Two-electron density-matrix bounds for the tropyl radical (C₇H₇), (7e, 7o)

The model geometry is planar D7h, with these bond lengths in Å: C1–C2, C1–C7, C2–C3, C3–C4, C4–C5, C5–C6, C6–C7 1.40; C1–H1, C2–H2, C3–H3, C4–H4, C5–H5, C6–H6, C7–H7 1.08. H is the Coulomb Hamiltonian of 7 electrons in the 7 natural orbitals of a ²B₁ CASSCF/6-31G solution, with 21 inner orbitals (12 a₁, 9 b₂) kept full. This finite model is defined by its integrals in double precision, and its lower bounds say nothing about the continuum.

Orbitals (C2v labels; main atomic weights):
1 (b₁): π(C–C); C1/C3/C6 2p 42%, C2/C7 2p 29%
2 (b₁): π(C–C); C4/C5 2p 56%, C2/C7 2p 23%
3 (a₂): π(C2–C3, C6–C7); C3/C6 2p 52%, C2/C7 2p 41%
4 (b₁): mixed π; C3/C6 2p 48%, C1 2p 36%
5 (a₂): mixed π; C2/C7 2p 49%, C4/C5 2p 35%
6 (a₂): π*(C–C); C4/C5 2p 57%, C3/C6 2p 32%
7 (b₁): π*(C–C); C2/C7 2p 47%, C1 2p 27%

The determinant Φ with occupations |2221000⟩ and unpaired spins up lies at −268.9683 hartree. E is H's lowest doublet eigenvalue, in millihartree (mEh) from there, and −E will be called the correlation energy. How closely does each positivity condition bound E, and what does it forbid?

Energy bounds are rounded outwards (lower ones down, upper ones up). The gaps and percentages that follow come from the printed numbers, and are rounded down where marked ≥.

⟨H⟩ is linear in the one- and two-electron density matrices (the moments), so its minimum under conditions that every state obeys is a lower bound, here certified in interval arithmetic. The minimizing moments are called the optimum. With annihilators a, occupations n = a†a and their total N, ⟨B†B⟩ ≥ 0 for any linear combination B of monomials aa (D), a†a† (Q) or a†a (G). For aaa (T1) or a†aa (T2), the three-electron terms cancel in ⟨B†B + BB†⟩ ≥ 0. With S_z = S = 1/2, the sum rules are ⟨X(N↑ − 4)⟩ = ⟨X(N↓ − 3)⟩ = ⟨XS₊⟩ = 0 for X = 1 or a†a. They fix 6 ↑↑, 12 ↑↓ and 3 ↓↓ electron pairs, and 3, 12 and 6 hole pairs. The 903 distinct moments fill blocks of these sizes.
operators | A₁ | A₂ | B₁ | B₂
D, Q, ΔS_z = 0 | 25 | 0 | 0 | 24
D, Q, ΔS_z = ±1 | 9 | 0 | 0 | 12
G, ΔS_z = 0 | 50 | 0 | 0 | 48
G, ΔS_z = ±1 | 25 | 0 | 0 | 24
T1, ΔS_z = ±1/2 | 0 | 75 | 72 | 0
T1, ΔS_z = ±3/2 | 0 | 19 | 16 | 0
T2, ΔS_z = ±1/2 | 0 | 246 | 244 | 0
T2, ΔS_z = ±3/2 | 0 | 75 | 72 | 0

H couples Φ by V = 30 mEh to a function with occupations |2211100⟩ that lies Δ = 291 above it, so those two alone reach about Δ/2 − √(V² + Δ²/4) = −3.1. Full CI (392 ²B₁ functions) gives a state Ψ with the leading weights |2221000⟩ 0.808, |2211100⟩ 0.029, |2021200⟩ 0.014, |2201200⟩ 0.012, |2120200⟩ 0.011, |1221001⟩ 0.0094 and occupations 1.939, 1.881, 1.871, 0.980, 0.189, 0.070, 0.070. Another doublet lies only about 11 mEh higher, so an optimum may resemble a mixture of states more than Ψ. Ψ proves E ≤ −103.146 and is numerically exact, so a lower bound's gap to that is its own slack. Among cheaper upper bounds, CISD (85 functions) gives −91.2, CISDT (232 functions) gives −98.8 and CISDTQ (353 functions) gives −102.83, with excitations counted by orbital occupations.

In the ladder, Pauli caps each spin orbital at one electron. An eigenvalue is the least value of a condition's mean square over B with coefficients of norm 1, and the last column has those below −10⁻⁵ of the next two conditions, at each optimum.
conditions | E ≥ | gap | gap over −E | seconds | eigenvalues
D | −1877 | 1773.854 | 1720% | 0.4 | Q −1.5, G −4.7
D+Pauli | −1639 | 1535.854 | 1489% | 0.3 | Q −0.92, G −3.7
DQ | −565 | 461.854 | 448% | 0.3 | G −1.9, T1 −0.43
DG | −130.0 | 26.854 | 26% | 0.5 | Q −0.052, T1 −0.052
DQG | −124.7 | 21.554 | 21% | 0.5 | T1 −0.024, T2 −0.034
DQG+T1 | −111.77 | 8.624 | 8.4% | 1 | T2 −0.0061
DQG+T2 | −104.173 | 1.027 | 1.0% | 7.5 | T1 −0.00063
DQG+T1+T2 | −104.151 | 1.005 | 0.97% | 7.1 | –

D alone lets orbital 1 [π(C–C)] hold 3.12 electrons, and Pauli closes 13% of the D gap.

The D+Pauli optimum violates Q, for example on orbitals 1 [π(C–C)] and 3 [π(C2–C3, C6–C7)]. Take B₁ = a†₁↑a†₁↓ and B₂ = a†₃↑a†₃↓.
rounded mean of | Ψ | D+Pauli
B₁†B₁ = (1−n₁↑)(1−n₁↓) = 1 − n₁↑ − n₁↓ + n₁↑n₁↓ | 0.006 | 1.198
B₂†B₂ = (1−n₃↑)(1−n₃↓) = 1 − n₃↑ − n₃↓ + n₃↑n₃↓ | 0.025 | 1.020
B₁†B₂ = a₁↓a₁↑a†₃↑a†₃↓ = a†₃↑a†₃↓a₁↓a₁↑ | 0.008 | −1.989
In the last column the cross term's size exceeds the Cauchy–Schwarz limit √(1.198×1.020) = 1.105. For B = B₁ + B₂, ⟨B†B⟩ = 1.198 + 1.020 − 2×1.989 = −1.760, against 0.047 in Ψ. In all, Q closes 70% of the D+Pauli gap. Imposing this 2×2 block alone gives E ≥ −1608, or 2.9% of the gain from Q. All of Q on these 2 orbitals gives E ≥ −1540, or 9.2% of that gain.

The DQ optimum violates G, for example on orbitals 1, 2 [π(C–C)] and 7 [π*(C–C)]. Take B₁ = a†₇↓a₂↑ and B₂ = a†₇↓a₁↑.
rounded mean of | Ψ | DQ
B₁†B₁ = n₂↑(1−n₇↓) = n₂↑ − n₂↑n₇↓ | 0.937 | 0.061
B₂†B₂ = n₁↑(1−n₇↓) = n₁↑ − n₁↑n₇↓ | 0.961 | −0.033
B₁†B₂ = (1 − n₇↓)a†₂↑a₁↑ | 0.006 | 0.430
The last column's −0.033 for B₂ is already impossible, and the cross term makes it worse. For B = B₁ − B₂, ⟨B†B⟩ = 0.061 − 0.033 − 2×0.430 = −0.832, against 1.886 in Ψ. In all, G closes 95% of the DQ gap. Imposing this 2×2 block alone gains next to nothing. All of G on these 3 orbitals gains next to nothing.

The DG optimum violates Q, for example on orbitals 2 [π(C–C)], 3 [π(C2–C3, C6–C7)] and 5 [mixed π]. Take B₁ = a†₅↑a†₅↓, B₂ = a†₃↑a†₃↓ and B₃ = a†₂↑a†₂↓.
rounded mean of | Ψ | DG
B₁†B₁ = (1−n₅↑)(1−n₅↓) = 1 − n₅↑ − n₅↓ + n₅↑n₅↓ | 0.859 | 0.617
B₂†B₂ = (1−n₃↑)(1−n₃↓) = 1 − n₃↑ − n₃↓ + n₃↑n₃↓ | 0.025 | 0.036
B₃†B₃ = (1−n₂↑)(1−n₂↓) = 1 − n₂↑ − n₂↓ + n₂↑n₂↓ | 0.028 | 0.036
B₁†B₂ = a₅↓a₅↑a†₃↑a†₃↓ = a†₃↑a†₃↓a₅↓a₅↑ | −0.107 | −0.128
B₁†B₃ = a₅↓a₅↑a†₂↑a†₂↓ = a†₂↑a†₂↓a₅↓a₅↑ | −0.114 | −0.132
B₂†B₃ = a₃↓a₃↑a†₂↑a†₂↓ = a†₂↑a†₂↓a₃↓a₃↑ | 0.010 | 0.007
For B = B₁ + 2B₂ + 2B₃, the last column gives ⟨B†B⟩ = 0.617 + 4×0.036 + 4×0.036 − 4×0.128 − 4×0.132 + 8×0.007 = −0.079, against 0.267 in Ψ. In all, Q closes 20% of the DG gap. Imposing this 3×3 block alone gains next to nothing. All of Q on these 3 orbitals gives E ≥ −129.8, or 3.8% of the gain from Q.

The DQG optimum violates T1, for example on orbitals 1 [π(C–C)], 3 [π(C2–C3, C6–C7)], 5 [mixed π] and 6, 7 [π*(C–C)]. Take B₁ = a₇↑a₅↑a₁↑ and B₂ = a₆↑a₅↑a₃↑ (braces are anticommutators).
rounded mean of | Ψ | DQG
{B₁†, B₁} = n₁↑n₅↑n₇↑ + (1−n₁↑)(1−n₅↑)(1−n₇↑) = 1 − n₁↑ − n₅↑ − n₇↑ + n₁↑n₅↑ + n₁↑n₇↑ + n₅↑n₇↑ | 0.010 | 0.004
{B₂†, B₂} = n₃↑n₅↑n₆↑ + (1−n₃↑)(1−n₅↑)(1−n₆↑) | 0.013 | 0.000
{B₁†, B₂} = [n₅↑ + (1−n₅↑)]a†₁↑a†₇↑a₆↑a₃↑ = a†₁↑a†₇↑a₆↑a₃↑ | −0.006 | −0.007
In the last column B₂ has a mean square of about zero, which by Cauchy–Schwarz leaves no room for such a cross term. For B = B₁ + B₂, ⟨B†B + BB†⟩ = 0.004 + 0.000 − 2×0.007 = −0.010, against 0.011 in Ψ. In all, T1 closes 60% of the DQG gap. Imposing this 2×2 block alone gains next to nothing. All of T1 on these 5 orbitals gives E ≥ −124.4, or 2.3% of the gain from T1.

The DQG optimum violates T2, for example on orbitals 1, 2 [π(C–C)] and 4 [mixed π]. Take B₁ = a†₂↓a₄↑a₁↑ and B₂ = a†₁↓a₄↑a₂↑.
rounded mean of | Ψ | DQG
{B₁†, B₁} = n₁↑(1−n₂↓)n₄↑ + (1−n₁↑)n₂↓(1−n₄↑) = n₂↓ − n₁↑n₂↓ + n₁↑n₄↑ − n₂↓n₄↑ | 0.040 | 0.033
{B₂†, B₂} = (1−n₁↓)n₂↑n₄↑ + n₁↓(1−n₂↑)(1−n₄↑) | 0.018 | 0.000
{B₁†, B₂} = −[n₄↑ + (1−n₄↑)]a†₁↑a†₁↓a₂↓a₂↑ = −a†₁↑a†₁↓a₂↓a₂↑ | −0.009 | −0.014
In the last column B₂ has a mean square of about zero, which by Cauchy–Schwarz leaves no room for such a cross term. For B = B₁ + 2B₂, ⟨B†B + BB†⟩ = 0.033 + 4×0.000 − 4×0.014 = −0.023, against 0.076 in Ψ. In all, T2 closes 95% of the DQG gap. Imposing this 2×2 block alone gains next to nothing. All of T2 on these 3 orbitals gains next to nothing.

T2 closes 88% of the DQG+T1 gap. Its eigenvalue −0.0061 at that optimum belongs to B = 0.36 a†₅↑a₆↑a₁↓ − 0.35 n₆↑a₂↓ + 0.23 n₆↑a₁↓ − 0.22 n₇↑a₁↓ − 0.21 n₁↓a₂↓ + …

The optima's moments, here and above, are uncertified. In this selection, n with no arrow counts both spins, and S is an orbital's spin.
rounded mean of | Ψ | DQG+T1+T2 | DQG+T1 | DQG | DQ
n₁ | 1.939 | 1.938 | 1.937 | 1.930 | 1.000
n₂ | 1.881 | 1.876 | 1.846 | 1.838 | 1.000
n₃ | 1.871 | 1.867 | 1.850 | 1.848 | 1.000
n₄ | 0.980 | 0.963 | 0.835 | 0.776 | 1.000
n₅ | 0.189 | 0.213 | 0.383 | 0.449 | 1.000
n₆ | 0.070 | 0.072 | 0.075 | 0.080 | 1.000
n₇ | 0.070 | 0.072 | 0.074 | 0.080 | 1.000
a†₅↑a†₅↓a₂↓a₂↑ | −0.114 | −0.112 | −0.090 | −0.095 | −0.118
a†₅↑a†₅↓a₃↓a₃↑ | −0.107 | −0.105 | −0.085 | −0.092 | −0.099
a†₆↑a†₆↓a₂↓a₂↑ | −0.051 | −0.051 | −0.055 | −0.056 | 0.025
S₅·S₆ | −0.020 | −0.019 | −0.015 | −0.015 | 0.095
S₃·S₄ | −0.018 | −0.019 | −0.018 | −0.018 | 0.232

So −104.151 ≤ E ≤ −103.146. CISD provably holds at least 91.2/124.7 ≥ 73.1% of the correlation energy by DQG, and 91.2/104.151 ≥ 87.5% by DQG+T1+T2.